How much frustration a ferromagnet on the martini lattice with the short diagonals of its nonagons survives, J = (−1, −0.5, J₃, −0.5)

Spins 1/2 sit on the infinite martini lattice with the short diagonals of its nonagons. Its 2D cell has four sites (A, B1 to B3), and B1(0,1) is B1 shifted by (0,1) cells. Each cell's 15 bonds form four symmetry classes:
class 1, J₁ = −1: B1–B2, B1–B3, B2–B3 (making triangles)
class 2, J₂ = −0.5: A–B1(0,1), A–B2(1,0), A–B3 (making three-arm stars)
class 3, J₃ > 0: B1–B2(1,−1), B1–B3(0,−1), B2–B3(−1,0) (short diagonals, making triangles)
class 4, J₄ = −0.5: A–B1, A–B1(1,0), A–B2, A–B2(0,1), A–B3(1,0), A–B3(0,1) (short diagonals, making a connected net)
H = Σ J Sᵢ·Sⱼ counts each bond once, with ħ = 1. Bound J₃*, the largest J₃ at which the fully polarized state is a ground state.

Bounds are rounded outwards (lower ones down, upper ones up), and a tiny safety margin can shift even round values. Gaps come from the printed bounds.

Let p₁, p₂, p₃, p₄ average the singlet projector Π = 1/4 − S·S by class. A cell's energy exceeds the polarized state's by 3p₁ + 1.5 p₂ − 3J₃p₃ + 3p₄. Three spins obey aΠ₁₂ + bΠ₂₃ ≥ Π₁₃/(1/a + 1/b) for a, b > 0, like conductances in series. The path B1–A(0,−1)–B2(1,−1) spans a class-3 bond. Sharing each ferromagnetic coupling among that path's symmetry copies gives 1/4 to each of its two class-2 bonds. So J₃* ≥ 1/(2 × 4) = 1/8.

To test magnons of long wavelength, tilt the spins by small angles proportional to u = 0, −4, −1, −4 on A, B1, B2, B3, growing by 9 and 0 per cell along the axes. A bond's Π is then proportional to (Δu)², and by class Σ(Δu)² is 2 × 3² = 18, 2 × 4² + 8² = 96, 2 × 12² = 288 and 2 × 1² + 2 × 4² + 2 × 5² = 84. So J₃* ≤ (18 + 0.5 × 96 + 0.5 × 84)/288 = 3/8 = 0.375.

A search for compact bound states of two, three or four magnons found none that beats one magnon.

Spread the coefficients of 3p₁ + 1.5 p₂ − 3J₃p₃ + 3p₄ over a cluster to make an operator W, perhaps with added terms whose weights cancel over equivalent places. If W ≥ 0, then summing its symmetry copies shows that no state lies below the polarized one, so J₃* ≥ J₃. Here are three of 36 clusters tried with tuned weights, each the best trade-off of bound and simplicity in its size range:
I, A with five of its nine neighbours: A, B1(0,1), B3, B2(1,0), B2(0,1), B3(0,1)
II, B1 with its seven neighbours: B1, A(0,−1), B2, B3, A, A(−1,0), B3(0,−1), B2(1,−1)
III, a tetrahedron with six of its twelve neighbours and one further site: A, B1, B2, B3, B3(−1,0), B3(0,−1), A(−1,−1), A(−1,0), A(0,−1), B1(−1,1), B2(1,−1)
The table has the best J₃ at which a search by Newton's method certified each, to 0.001, with the number of free weights in brackets.
cluster | sites | equal weights | tuned weights | added pair terms | added four-site terms | gap relative to 0.375 | seconds
I | 6 | 0.166 | 0.353 (3) | none free | 0.353 (4) | 5.9% | 0.2
II | 8 | 0.099 | 0.366 (6) | 0.370 (7) | 0.371 (23) | 1.1% | 0.7
III | 11 | 0.142 | 0.374 (9) | 0.374 (17) | not run | 0.27% | 0.8

At J₃ = 0.37, number the sites of III from 1 to 11 and share out these weights evenly:
Π, class 1, total 3: 1.04 over 2–3; 1.96 over 2–4, 3–4
Π, class 2, total 1.5: −0.61 over 1–4; −0.12 over 2–9, 3–8; 1.13 over 5–8, 6–9; 1.1 over 8–10, 9–11
Π, class 3, total −1.11: −0.38 over 2–6, 3–5; −0.36 over 2–11, 3–10; −0.37 over 5–10, 6–11
Π, class 4, total 3: 0.98 over 1–2, 1–3; 1.06 over 2–8, 3–9; 0.93 over 4–8, 4–9; 0.03 over 5–7, 6–7
Interval Cholesky factorization proves W ≥ 0.00065 outside the polarized multiplet, where it vanishes, so J₃* ≥ 0.37. The table's 0.374 comes from a separate certificate at that J₃, with the weights tuned to seven decimals.

The best lower bound is the table's entry for III with tuned weights, whose certificate isn't printed. So 0.374 ≤ J₃* ≤ 0.375. The two sides are only 0.001 apart.